Which operators carry a lower bound: 6 electrons in 5 orbitals of nitrous acid with its N–O3 bond stretched to 2.35 Å

Nitrous acid (HNO₂, SMILES ON=O, with its heavy atoms numbered from the left), with its N–O3 bond stretched from 1.19 to 2.35 Å. It lies in the xy plane. Bond lengths in Å: O1–N 1.33. We keep 6 electrons in 5 localized RHF/cc-pVDZ orbitals, and freeze the other 18. Filled in the mean field: 1 = s(N), 2 = πz(O1–N), 3 = p(N). Empty: 4 = p(O3), 5 = πz*(O1–N).

Let a_p and b_p remove an up and a down electron from orbital p, and E_pq = a_p†a_q + b_p†b_q. Then H = Σ h_pq E_pq + ½ Σ (pq|rs) (E_pq E_rs − δ_qr E_ps) is defined by these rounded integrals, with h_pq = h_qp and (pq|rs) = (qp|rs) = (rs|pq). Any others are set to zero. That can drop small repulsion integrals, apart from their mean field, which we add to h. With that and the rounding, this H is only a model of the active space. Energies are in millihartree.
h11 = −3449, h22 = −2732, h33 = −3045, h44 = −1368, h55 = −3021, h13 = −21, h14 = 164, h25 = 252, h34 = −322
(11|11) = 736, (11|22) = 353, (11|33) = 640, (11|44) = 277, (11|55) = 635, (22|22) = 672, (22|33) = 377, (22|44) = 190, (22|55) = 457, (33|33) = 660, (33|44) = 284, (33|55) = 592, (44|44) = 765, (44|55) = 246, (55|55) = 665
(12|12) = 14, (13|13) = 120, (14|14) = 14, (15|15) = 113, (23|23) = 5, (25|25) = 103, (34|34) = 39, (35|35) = 30, (45|45) = 3
(11|13) = 5, (11|14) = −53, (11|25) = −115, (11|34) = 85, (22|13) = 3, (22|14) = −17, (22|25) = 117, (22|34) = 42, (33|13) = 10, (33|14) = −37, (33|25) = −94, (33|34) = 88, (44|13) = −46, (44|14) = 29, (44|25) = −25, (44|34) = −88, (55|13) = 8, (55|14) = −43, (55|25) = −83, (55|34) = 82
(12|15) = −38, (12|45) = 4, (13|14) = 21, (13|25) = −2, (13|34) = 4, (14|25) = 10, (14|34) = −17, (15|24) = 3, (15|35) = 4, (15|45) = −11, (23|35) = −12, (23|45) = −3, (24|35) = −2, (25|34) = −17, (35|45) = 7

E₀ is the lowest energy of this finite-basis H for 6 electrons with total spin 0. ⟨H⟩ is linear in the moments γ_pq = ⟨E_pq⟩ and Γ(pq|rs) = ⟨E_pq E_rs⟩ − δ_qr γ_ps, the spin-free one- and two-electron reduced density matrices (RDMs). As H is real, we can take the state to be real, with γ_pq = γ_qp and Γ(pq|rs) = Γ(rs|pq) = Γ(qp|sr). Minimizing ⟨H⟩ over all values of the moments that meet a chosen set of necessary conditions is a semidefinite program, and gives a lower bound (the variational 2-RDM method, or bootstrap).

Our operators are the excitations E_pq, the triplet excitations M_pq = √6 b_p†a_q, the singlet pairs S_pq = b_q a_p + b_p a_q, the triplet pairs T_pq = √6 a_q a_p, the hole pairs S† and T†, and c_p = √2 a_p and c†. The square roots only clear fractions. Averaging a state over all directions of its spin leaves γ and Γ unchanged, so we always do so, for trial states too. Then γ and Γ determine the averages of our operators' products. Normal ordering gives
⟨E_pq†E_rs⟩ = δ_pr γ_qs + Γ(qp|rs)
⟨M_pq†M_rs⟩ = 3δ_pr γ_qs − Γ(qp|rs) − 2Γ(qs|rp)
⟨S_pq†S_rs⟩ = Γ(pr|qs) + Γ(ps|qr)
⟨T_pq†T_rs⟩ = Γ(pr|qs) − Γ(ps|qr)
For holes, add 2δ_pq w_rs + 2δ_rs w_pq − δ_ps w_rq − δ_rq w_ps to each Γ(pq|rs), where w = δ − γ.

The N-representability conditions that we impose are:
- Sum rules, two for the number of electrons and one for the total spin: Σ γ_pp = 6, Σ_r Γ(pq|rr) = 5γ_pq and Σ_r Γ(pr|rq) = −γ_pq.
- Box bounds: 0 ≤ γ_pp ≤ 2, 0 ≤ Γ(pp|qq) ≤ 4, and any other γ is within ±1 and Γ within ±2.
- ⟨A†A⟩ ≥ 0 for each single operator A above.
- The square O†O has ⟨O†O⟩ ≥ 0 for every real combination O of the operators in a chosen basis, so that their moment matrix ⟨A†B⟩ is positive semidefinite. It has a block for each type of operator, and the constant 1 counts as type E. Complete blocks give the P (S, T), Q (S†, T†) and G (E, M) conditions.

This H is small enough to diagonalize, so we do that first. To make a trial state, we take the main kets of the exact lowest state, and optimize and round their amplitudes. This trial state, which we don't normalize, gives an upper bound. In its kets, pq creates the singlet pair a_p†b_q† + a_q†b_p†, and pp creates a_p†b_p†.
ψ = 200|11 22 33⟩ − 20|11 33 55⟩ − 19|22 33 55⟩ − 17|11 22 55⟩ − 8|11 25 33⟩ − 7|11 22 44⟩ + 7|11 25 34⟩ − 6|11 22 34⟩ + 3|11 34 55⟩ − 3|14 25 33⟩ + 2|11 24 35⟩ + 2|11 25 44⟩ − 2|13 22 44⟩ + 2|14 22 33⟩ + |11 44 55⟩ − |14 33 55⟩ − |15 24 33⟩ − |22 33 44⟩
Its energy is U ≈ −11209.726, and its correlation energy, counted from its first ket, is 28. The orbitals hold 1.98, 1.97, 1.98, 0.01 and 0.06 electrons. By the gap we mean U minus the lower bound, and by a gain or loss a rise or fall of the lower bound. We also use E₀ to judge our progress and decide when to stop.

We start with all 111 operators in the basis. The bound is then −11211.554, and the gap is 1.828. Adding the T1 and T2 conditions as well, ⟨O†O + OO†⟩ ≥ 0 for every cubic O, would leave 0.285. The question is which of our operators the bound needs, if we let the gap grow to a limit of about 6.3. Choices are made before rounding, and ties or very near ties are broken arbitrarily. Gains, losses and computed bounds follow from the rounded gaps, so a very small gain or loss shows as zero. Moments, matrix entries, weights and other diagnostics are each rounded from unrounded values, so they can disagree in the last digits, or show as zero when small. Numbers are computed in floating point unless they are called proved. Proved bounds are rounded outwards, and the windows between them come from the printed numbers, as do percentages. By the minimizer we mean the optimal moments, taken near their analytic centre if they aren't unique.

Leaving aside the smallest blocks:
block | operators | gap without it | gap with no other block
E | 26 | 33.0 | 81.3
M | 25 | 3.35 | 622
S | 15 | 7.13 | 1739
S† | 15 | 23.48 | 1170
T | 10 | 1.828 | 4822
T† | 10 | 2.100 | 4811

The dual solution is a certificate: it writes ⟨H⟩ as the bound plus nonnegative terms, such as weighted squares. A term's slack is its value in ψ, so the slacks add up to the gap and show where the bound, or ψ, falls short. In a tight certificate, an operator's square can therefore have a large weight only if the operator nearly annihilates ψ. A certificate's split into squares isn't unique, so squares that we quote in different places can come from different splits.

These are some of the certificate's main squares:
weight | operator | slack
157 | E15 + 0.13 E54 + 0.12 E24 + 0.09 E51 + … | 0.08
120 | E25 − 0.51 E34 − 0.38 E55 + 1.35 + … | 0.40
118 | S22† + 0.56 S25† − 0.24 S13† + 0.2 S11† + … | 0.05
68 | S11† − 0.4 S25† + 0.4 S33† + 0.2 S34† + … | 0.02
41 | M15 − 0.28 M23 + 0.25 M54 + 0.24 M12 + … | 0.09
To see why E15 and E51 go together, note that E15|22 33 55⟩ = E51|11 22 33⟩. These kets have amplitudes −19 and 200 in ψ, so they cancel in E15 + 0.095 E51. Its square averages to 0.00022 in ψ, against 0.017 for E15 alone.
Since E25 puts an electron into the nearly full πz(O1–N), it nearly annihilates ψ, and its square averages to only 0.035 there.
Since S22† puts an electron into the nearly full πz(O1–N), it nearly annihilates ψ, and its square averages to only 0.041 there.

We first remove the whole of blocks T, c and c†, which leaves a gap of 1.828. We then try removing each operator in turn, and drop E13, E22, E44, M11, S12, S15, S23, S24, S25, S35, S45, S24†, S45† and T45†, which add little. That leaves a gap of 1.845. From here we remove one operator at a time. Removing an operator is like adding an infinite ε to its diagonal entry in the moment matrix. As ε grows, the bound falls at the rate Z, the operator's diagonal entry in the certificate's Gram matrix. But Z shrinks as other operators take over, at first over the range r = −Z/(dZ/dε). So Zr is a rough guide to the loss. It is usually too low, and far too low if the others can't take over fully. One extra solve gives Z and r for every operator, from the interior-point solver's Hessian on the central path at a barrier weight of gap/200. The first time, we try every removal by solving again. After that we try the four with the least Zr, five at random, and those that lost least when last tried. We take the one that loses least, and the tables show it with a random sample of the others that we tried.

Next we remove M35, which leaves a gap of 1.857.

With 76 operators left, the gap is 1.857. We try 10 removals, and show 5.
operator | Z | r | Zr | loss
M14 | 3.4 | 0.0060 | 0.020 | 0.022
M31 | 0.65 | 0.030 | 0.020 | 0.035
M52 | 0.23 | 0.55 | 0.13 | 0.236
S23† | 1.5 | 0.010 | 0.015 | 0.016
S44† | 0.043 | 1.4 | 0.060 | 0.074
We remove S23†, which puts a singlet pair into πz(O1–N) and p(N).
The new minimizer has Γ(23|35) = 0.087 (0.072 in ψ; coefficient −24 in ⟨H⟩, counting every term with this moment) and Γ(13|55) = −0.002 (0.002 in ψ; coefficient 16 in ⟨H⟩). For A = S15†, B = S35† and C = S23†,
⟨A†A⟩ = 2 − γ11 − γ55 + Γ(11|55) + Γ(15|51) = 0.0002
⟨A†B⟩ = −γ13 + Γ(13|55) + Γ(15|53) = −0.00081, ⟨B†B⟩ = 2 − γ33 − γ55 + Γ(33|55) + Γ(35|53) = 0.0049
⟨A†C⟩ = Γ(12|53) + Γ(13|52) = 0.0011, ⟨B†C⟩ = −γ25 + Γ(23|35) + Γ(25|33) = 0.0076, ⟨C†C⟩ = 2 − γ22 − γ33 + Γ(22|33) + Γ(23|32) = 0.017
So O = A + 0.6B − 0.3C has ⟨O†O⟩ = −0.00087, against 0.00043 in ψ.

Next we remove these, with the gap after each: S12† → 1.882; S35† → 1.894; S15† → 1.894.

With 72 operators left, the gap is 1.894. We try 10 removals, and show 5.
operator | Z | r | Zr | loss
E15 | 150 | 0.0019 | 0.29 | 0.148
M14 | 5.1 | 0.0094 | 0.048 | 0.091
M25 | 25 | 0.013 | 0.33 | 0.425
M42 | 0.0089 | 1.8 | 0.016 | 0.013
M43 | 0.050 | 2.4 | 0.12 | 0.218
We remove M42, which moves an electron from πz(O1–N) to p(O3) and flips its spin.

With 71 operators left, the gap is 1.907. We try 12 removals, and show 9.
operator | Z | r | Zr | loss
E45 | 0.87 | 0.039 | 0.034 | 0.069
M14 | 5.0 | 0.0093 | 0.047 | 0.086
M32 | 2.4 | 0.039 | 0.094 | 0.179
M41 | 0.010 | 2.6 | 0.026 | 0.046
S13 | 0.089 | 2.2 | 0.20 | 0.330
S14 | 5.8 | 0.060 | 0.35 | 0.509
S22 | 0.15 | 0.69 | 0.10 | 0.041
T12† | 6.7 | 0.0051 | 0.034 | 0.013
T24† | 0.50 | 0.038 | 0.019 | 0.045
We remove T12†, which puts a triplet pair into s(N) and πz(O1–N).
The new minimizer has γ34 = −0.083 (−0.062 in ψ; coefficient −644 in ⟨H⟩) and Γ(13|22) = −0.005 (0.004 in ψ; coefficient 6 in ⟨H⟩). For A = T12†, B = T23† and C = T24†,
⟨A†A⟩ = 6 − 3γ11 − 3γ22 + Γ(11|22) − Γ(12|21) = 0.0070
⟨A†B⟩ = 3γ13 + Γ(12|23) − Γ(13|22) = 0.0128, ⟨B†B⟩ = 6 − 3γ22 − 3γ33 + Γ(22|33) − Γ(23|32) = 0.0189
⟨A†C⟩ = 3γ14 + Γ(12|24) − Γ(14|22) = 0.007, ⟨B†C⟩ = −3γ34 + Γ(22|34) − Γ(23|42) = 0.025, ⟨C†C⟩ = 6 − 3γ22 − 3γ44 + Γ(22|44) − Γ(24|42) = 0.07
So O = A − 0.8B + 0.2C has ⟨O†O⟩ = −0.0038, against 0.0026 in ψ.

Next we remove T13†, which leaves a gap of 1.934.

With 69 operators left, the gap is 1.934. We try 10 removals, and show 8.
operator | Z | r | Zr | loss
E15 | 157 | 0.0029 | 0.46 | 0.253
E45 | 0.94 | 0.042 | 0.039 | 0.076
M41 | 0.0088 | 2.8 | 0.025 | 0.044
M43 | 0.051 | 2.4 | 0.12 | 0.227
S11 | 0.12 | 1.0 | 0.12 | 0.176
S22 | 0.14 | 0.77 | 0.11 | 0.057
S14† | 2.5 | 0.011 | 0.028 | 0.049
T24† | 0.47 | 0.043 | 0.020 | 0.041
We remove T24†, which puts a triplet pair into πz(O1–N) and p(O3).
The new minimizer has γ34 = −0.083 (−0.062 in ψ; coefficient −644 in ⟨H⟩) and γ55 = 0.0612 (0.0593 in ψ). For A = T15†, B = T23† and C = T24†,
⟨A†A⟩ = 6 − 3γ11 − 3γ55 + Γ(11|55) − Γ(15|51) = 0.0023
⟨A†B⟩ = Γ(12|53) − Γ(13|52) = 0.0008, ⟨B†B⟩ = 6 − 3γ22 − 3γ33 + Γ(22|33) − Γ(23|32) = 0.020
⟨A†C⟩ = Γ(12|54) − Γ(14|52) = −0.0138, ⟨B†C⟩ = −3γ34 + Γ(22|34) − Γ(23|42) = 0.023, ⟨C†C⟩ = 6 − 3γ22 − 3γ44 + Γ(22|44) − Γ(24|42) = 0.075
So O = A − 0.3B + 0.3C has ⟨O†O⟩ = −0.0021, against 0.0021 in ψ.

With 68 operators left, the gap is 1.975. We try 13 removals, and show 7.
operator | Z | r | Zr | loss
E23 | 20 | 0.030 | 0.60 | 0.860
M41 | 0.010 | 2.8 | 0.028 | 0.049
S11 | 0.12 | 1.0 | 0.12 | 0.163
S22 | 0.14 | 0.74 | 0.10 | 0.050
S14† | 3.5 | 0.012 | 0.042 | 0.085
S33† | 16 | 0.022 | 0.35 | 8.20
T34† | 1.2 | 0.038 | 0.046 | 0.060
We remove M41, which moves an electron from s(N) to p(O3) and flips its spin.
The new minimizer has Γ(33|44) = 0.020 (0.008 in ψ) and Γ(34|55) = −0.022 (−0.009 in ψ; coefficient 164 in ⟨H⟩). For A = M34, B = M55, C = M43 and D = M41,
⟨A†A⟩ = 3γ44 − 2Γ(33|44) − Γ(34|43) = 0.01831
⟨A†B⟩ = −Γ(34|55) − 2Γ(35|54) = 0.01229, ⟨B†B⟩ = 3γ55 − 3Γ(55|55) = 0.0310
⟨A†C⟩ = −3Γ(34|34) = 0.2742, ⟨B†C⟩ = −Γ(34|55) − 2Γ(35|54) = 0.012, ⟨C†C⟩ = 3γ33 − 2Γ(33|44) − Γ(34|43) = 5.87
⟨A†D⟩ = −3Γ(14|34) = −0.105, ⟨B†D⟩ = −Γ(14|55) − 2Γ(15|54) = −0.009, ⟨C†D⟩ = 3γ13 − 2Γ(13|44) − Γ(14|43) = 0.00, ⟨D†D⟩ = 3γ11 − 2Γ(11|44) − Γ(14|41) = 5.88
So O = A − 0.4B − 0.05C + 0.017D has ⟨O†O⟩ = −0.00058, against 0.0046 in ψ.

With 67 operators left, the gap is 2.024. We try 12 removals, and show 7.
operator | Z | r | Zr | loss
E45 | 0.95 | 0.040 | 0.038 | 0.080
M31 | 0.83 | 0.036 | 0.030 | 0.047
M45 | 0.46 | 0.12 | 0.055 | 0.099
S14† | 3.2 | 0.011 | 0.035 | 0.076
T15† | 77 | 0.0072 | 0.55 | 0.406
T23† | 0.63 | 0.029 | 0.018 | 0.076
T35† | 6.6 | 0.068 | 0.45 | 0.388
We remove M31, which moves an electron from s(N) to p(N) and flips its spin. That makes E15 matter more: its loss rises from 0.298 to 0.599.

With 66 operators left, the gap is 2.071. We try 11 removals, and show 6.
operator | Z | r | Zr | loss
E45 | 0.87 | 0.039 | 0.034 | 0.067
E55 | 23 | 0.067 | 1.5 | 3.05
M25 | 23 | 0.014 | 0.32 | 0.468
S22 | 0.15 | 0.72 | 0.11 | 0.042
S11† | 93 | 0.010 | 0.93 | 230.3
T14† | 2.3 | 0.028 | 0.064 | 0.082
We remove S22, which takes a singlet pair from πz(O1–N). That makes M25 matter more: its loss rises from 0.468 to 0.851.
The new minimizer has Γ(25|25) = −0.2160 (−0.195 in ψ; coefficient 103 in ⟨H⟩), Γ(55|55) = 0.0481 (0.0516 in ψ), Γ(11|11) = 1.98, Γ(12|12) = 0.021, Γ(13|13) = 0.01, Γ(15|15) = −0.1893, Γ(22|22) = 1.96, Γ(23|23) = 0.01, Γ(33|33) = 1.96 and Γ(35|35) = −0.135. For O = S55 + 0.1 S11 + 0.1 S22 + 0.07 S33,
⟨O†O⟩ = 2Γ(55|55) + 0.02Γ(11|11) + 0.02Γ(22|22) + 0.0098Γ(33|33) + 0.4Γ(15|15) + 0.4Γ(25|25) + 0.28Γ(35|35) + 0.04Γ(12|12) + 0.028Γ(13|13) + 0.028Γ(23|23) = 0.1942 (diagonal) − 0.1985 (cross terms) = −0.0043, against 0.0060 in ψ.

With 65 operators left, the gap is 2.113. We try 9 removals, and show 7.
operator | Z | r | Zr | loss
E45 | 1.1 | 0.037 | 0.041 | 0.082
M13 | 0.58 | 0.052 | 0.030 | 0.046
M23 | 13 | 0.078 | 1.0 | 1.33
M25 | 32 | 0.026 | 0.83 | 0.851
S33 | 0.18 | 5.3 | 1.0 | 1.62
S14† | 2.9 | 0.011 | 0.032 | 0.064
T23† | 0.56 | 0.028 | 0.016 | 0.047
We remove M13, which moves an electron from p(N) to s(N) and flips its spin.

With 64 operators left, the gap is 2.159. We try 15 removals, and show 8.
operator | Z | r | Zr | loss
E31 | 1.9 | 0.043 | 0.082 | 0.145
E45 | 1.1 | 0.035 | 0.039 | 0.079
M43 | 0.036 | 2.6 | 0.094 | 0.161
S14† | 3.6 | 0.010 | 0.036 | 0.089
S44† | 0.10 | 2.0 | 0.20 | 0.375
T23† | 0.48 | 0.024 | 0.012 | 0.040
T34† | 1.5 | 0.044 | 0.066 | 0.091
T35† | 7.1 | 0.083 | 0.59 | 0.84
We remove T23†, which puts a triplet pair into πz(O1–N) and p(N).
The new minimizer has Γ(13|52) = −0.032 (−0.001 in ψ; coefficient −4 in ⟨H⟩). For A = T15† and B = T23†,
⟨A†A⟩ = 6 − 3γ11 − 3γ55 + Γ(11|55) − Γ(15|51) = 0.002
⟨A†B⟩ = Γ(12|53) − Γ(13|52) = 0.034, ⟨B†B⟩ = 6 − 3γ22 − 3γ33 + Γ(22|33) − Γ(23|32) = 0.02
So O = A − 0.7B has ⟨O†O⟩ = −0.036, against 0.0044 in ψ.

With 63 operators left, the gap is 2.199. We try 9 removals, and show 5.
operator | Z | r | Zr | loss
E45 | 1.2 | 0.036 | 0.043 | 0.086
E55 | 23 | 0.067 | 1.5 | 3.07
M14 | 4.2 | 0.012 | 0.050 | 0.113
M45 | 0.46 | 0.12 | 0.055 | 0.078
S11† | 89 | 0.014 | 1.2 | 230.6
We remove M45, which moves an electron from πz*(O1–N) to p(O3) and flips its spin.
The new minimizer has Γ(44|55) = 0.028 (0.006 in ψ) and Γ(15|15) = −0.189 (−0.183 in ψ; coefficient 113 in ⟨H⟩). For A = M15, B = M54, C = M45 and D = M51,
⟨A†A⟩ = 3γ55 − 2Γ(11|55) − Γ(15|51) = 0.05816
⟨A†B⟩ = −3Γ(15|45) = 0.00647, ⟨B†B⟩ = 3γ44 − 2Γ(44|55) − Γ(45|54) = 0.0165
⟨A†C⟩ = −2Γ(14|55) − Γ(15|54) = −0.0170, ⟨B†C⟩ = −3Γ(45|45) = −0.0222, ⟨C†C⟩ = 3γ55 − 2Γ(44|55) − Γ(45|54) = 0.131
⟨A†D⟩ = −3Γ(15|15) = 0.5670, ⟨B†D⟩ = 3γ14 − 2Γ(14|55) − Γ(15|54) = 0.0728, ⟨C†D⟩ = −3Γ(15|45) = 0.006, ⟨D†D⟩ = 3γ11 − 2Γ(11|55) − Γ(15|51) = 5.815
So O = A + 0.3B + 0.2C − 0.1D has ⟨O†O⟩ = −0.00056, against 0.0050 in ψ.

Next we remove S55, which leaves a gap of 2.305.

With 61 operators left, the gap is 2.305. We try 16 removals, and show 7.
operator | Z | r | Zr | loss
E24 | 15 | 0.0086 | 0.13 | 0.167
E31 | 1.0 | 0.046 | 0.046 | 0.140
E42 | 0.066 | 0.84 | 0.055 | 0.095
E51 | 2.0 | 0.56 | 1.1 | 0.99
M12 | 12 | 0.024 | 0.29 | 0.407
T14† | 3.0 | 0.029 | 0.087 | 0.120
T25† | 24 | 0.015 | 0.36 | 0.181
We remove E42, which moves an electron from πz(O1–N) to p(O3).
The new minimizer has Γ(15|24) = −0.03 (0.01 in ψ; coefficient 6 in ⟨H⟩) and Γ(15|51) = −0.0428 (−0.0418 in ψ; coefficient 113 in ⟨H⟩). For A = E15, B = E51, C = E42 and D = E53,
⟨A†A⟩ = γ55 + Γ(15|51) = 0.01844
⟨A†B⟩ = Γ(15|15) = −0.1874, ⟨B†B⟩ = γ11 + Γ(15|51) = 1.938
⟨A†C⟩ = Γ(15|24) = −0.0319, ⟨B†C⟩ = Γ(15|42) = 0.002, ⟨C†C⟩ = γ22 + Γ(24|42) = 1.95
⟨A†D⟩ = Γ(15|35) = −0.019, ⟨B†D⟩ = γ13 + Γ(15|53) = 0.00, ⟨C†D⟩ = Γ(24|53) = 0.00, ⟨D†D⟩ = γ33 + Γ(35|53) = 1.92
So O = A + 0.1B + 0.02C + 0.01D has ⟨O†O⟩ = −0.00034, against 0.0016 in ψ.

With 60 operators left, the gap is 2.400. We try 15 removals, and show 9.
operator | Z | r | Zr | loss
1 | 284 | 0.0042 | 1.2 | 2.55
E24 | 15 | 0.012 | 0.18 | 0.272
E35 | 12 | 0.030 | 0.36 | 0.72
M14 | 4.3 | 0.019 | 0.082 | 0.184
M15 | 22 | 0.0066 | 0.15 | 0.191
M43 | 0.040 | 2.6 | 0.10 | 0.182
S11 | 0.012 | 4.7 | 0.056 | 0.087
T25† | 27 | 0.022 | 0.59 | 0.339
T34† | 2.0 | 0.058 | 0.12 | 0.204
We remove S11, which takes a singlet pair from s(N).

Next we remove these, with the gap after each: E31 → 2.624; M32 → 2.726.

With 57 operators left, the gap is 2.726. We try 18 removals, and show 8.
operator | Z | r | Zr | loss
E45 | 1.3 | 0.076 | 0.10 | 1.33
M14 | 5.0 | 0.019 | 0.10 | 0.34
M22 | 37 | 0.0082 | 0.30 | 0.54
M24 | 2.6 | 0.050 | 0.13 | 0.39
M34 | 18 | 0.039 | 0.70 | 0.88
M43 | 0.041 | 2.9 | 0.12 | 0.205
M55 | 21 | 0.0065 | 0.14 | 0.30
T14† | 7.0 | 0.051 | 0.36 | 0.40
We remove M43, which moves an electron from p(N) to p(O3) and flips its spin.
The new minimizer has Γ(33|44) = 0.024 (0.008 in ψ) and Γ(34|55) = −0.026 (−0.009 in ψ; coefficient 164 in ⟨H⟩). For A = M34, B = M55 and C = M43,
⟨A†A⟩ = 3γ44 − 2Γ(33|44) − Γ(34|43) = 0.020
⟨A†B⟩ = −Γ(34|55) − 2Γ(35|54) = 0.024, ⟨B†B⟩ = 3γ55 − 3Γ(55|55) = 0.033
⟨A†C⟩ = −3Γ(34|34) = 0.29, ⟨B†C⟩ = −Γ(34|55) − 2Γ(35|54) = 0.02, ⟨C†C⟩ = 3γ33 − 2Γ(33|44) − Γ(34|43) = 5.85
So O = A − 0.6B − 0.05C has ⟨O†O⟩ = −0.010, against 0.0084 in ψ.

With 56 operators left, the gap is 2.931. We try 13 removals, and show 7.
operator | Z | r | Zr | loss
E12 | 15 | 0.0055 | 0.083 | 0.29
E52 | 2.4 | 1.5 | 3.6 | 7.17
M23 | 8.8 | 0.10 | 0.88 | 9.64
M33 | 14 | 0.0073 | 0.10 | 0.30
M51 | 0.28 | 0.83 | 0.23 | 8.25
M55 | 21 | 0.0070 | 0.15 | 0.34
T34† | 3.4 | 0.078 | 0.27 | 0.32
We remove E12, which moves an electron from πz(O1–N) to s(N).
The new minimizer has Γ(12|53) = 0.11 (0.00 in ψ; coefficient 0 in ⟨H⟩), γ22 = 1.96, γ55 = 0.07, Γ(12|21) = −1.95 and Γ(35|53) = −0.05. For O = E12 − E35,
⟨O†O⟩ = [γ22 + Γ(12|21)] + [γ55 + Γ(35|53)] − 2Γ(12|53) = 0.010 + 0.020 − 0.220 = −0.190, against 0.034 in ψ.

Next we remove these, with the gap after each: M24 → 3.53; S14† → 3.92; E32 → 4.33.

With 52 operators left, the gap is 4.33. We try 13 removals, and show 8.
operator | Z | r | Zr | loss
E45 | 0.89 | 0.10 | 0.089 | 1.15
E52 | 2.5 | 1.5 | 3.8 | 7.26
M14 | 14 | 0.044 | 0.62 | 1.00
M33 | 23 | 0.0079 | 0.18 | 1.15
M52 | 0.34 | 1.1 | 0.37 | 0.56
M55 | 22 | 0.0073 | 0.16 | 1.93
S13 | 0.11 | 2.2 | 0.24 | 0.54
S11† | 100 | 0.022 | 2.2 | 335
We remove S13, which takes a singlet pair from s(N) and p(N). That makes S44† matter more: its loss rises from 1.63 to 3.51.
The new minimizer has Γ(14|34) = 0.08 (0.02 in ψ; coefficient −34 in ⟨H⟩) and Γ(14|44) = 0.003 (−0.001 in ψ; coefficient 58 in ⟨H⟩). For A = S44, B = S14 and C = S13,
⟨A†A⟩ = 2Γ(44|44) = 0.010
⟨A†B⟩ = 2Γ(14|44) = 0.006, ⟨B†B⟩ = Γ(11|44) + Γ(14|41) = 0.019
⟨A†C⟩ = 2Γ(14|34) = 0.156, ⟨B†C⟩ = Γ(11|34) + Γ(13|41) = −0.08, ⟨C†C⟩ = Γ(11|33) + Γ(13|31) = 1.95
So O = A − 0.5B − 0.1C has ⟨O†O⟩ = −0.011, against 0.016 in ψ.

With 51 operators left, the gap is 4.87. We try 17 removals, and show 8.
operator | Z | r | Zr | loss
E24 | 22 | 0.025 | 0.55 | 1.20
E35 | 10 | 0.041 | 0.41 | 1.02
E45 | 1.1 | 0.10 | 0.11 | 1.20
E53 | 0.47 | 1.1 | 0.52 | 4.90
M52 | 0.33 | 1.2 | 0.40 | 0.49
M55 | 22 | 0.011 | 0.24 | 1.79
T15† | 66 | 0.019 | 1.3 | 3.01
T25† | 29 | 0.018 | 0.52 | 0.70
We remove M52, which moves an electron from πz(O1–N) to πz*(O1–N) and flips its spin.

Next we remove T25†, which leaves a gap of 6.00.

Every removal that we try now would take the gap past our limit, so we stop. A check of all the removals shows that the cheapest, of T14†, would raise it to 6.76. We end with these 49 operators, for which the bound is −11215.73 and the gap is 6.00:
Block E: all but E12, E13, E22, E31, E32, E42 and E44
Block M: all but M11, M13, M24, M31, M32, M35, M41, M42, M43, M45 and M52
Block S: S14, S33, S34, S44
Block S†: S11†, S13†, S22†, S25†, S33†, S34†, S44†, S55†
Block T†: T14†, T15†, T34†, T35†

Losses don't add. Two operators that can stand in for each other lose more together than the sum, and two that need each other lose less. We try a random 40 of the 743 pairs that share an orbital or a block. These are the three that lose most relative to the sum, the two that lose least, and two more at random:
A | B | without A | without B | without both
E23 | M23 | 6.49 | 10.41 | 11.00
E33 | M23 | 94.4 | 10.41 | 181.5
E34 | E53 | 9.83 | 12.60 | 22.99
M12 | S25† | 1.33 | 18.19 | 36.2
M15 | M55 | 1.09 | 1.43 | 8.17
S14 | S33 | 17.12 | 18.89 | 20.47
S34 | T35† | 16.46 | 3.21 | 19.44

The sum-of-squares certificate for the conditions that we chose, rounded to rational numbers and verified in exact arithmetic, proves E₀ ≥ −11215.73. These are some of its main squares:
weight | operator | slack
189 | E15 + 0.1 E51 − 0.07 E45 + 0.06 E35 + … | 0.2
145 | S22† + 0.42 S25† + 0.16 S11† + 0.12 S55† + … | 0.2
120 | E25 − 0.49 E33 − 0.48 E55 + 1.82 + … | 0.8
97 | S11† + 0.31 S33† + 0.13 S55† + 0.1 S34† + … | 0.2
83 | M22 + 0.57 M44 + 0.55 M55 + 0.41 M33 + … | 0.3
18 | M12 + 0.88 M15 + 0.74 M21 − 0.21 M23 + … | 0.3
Note that S22†|11 33 55⟩ = S55†|11 22 33⟩. These kets have amplitudes −20 and 200 in ψ, so they cancel in S22† + 0.1 S55†. Its square averages to 0.0013 in ψ, against 0.041 for S22† alone.

With the trial state, we have proved −11215.73 ≤ E₀ ≤ −11209.72, a window of 6.01, or 21% of ψ's correlation energy. Our earlier diagonalization gave E₀ ≈ −11210.01, so the lower bound is off by 5.72 and the upper by 0.29.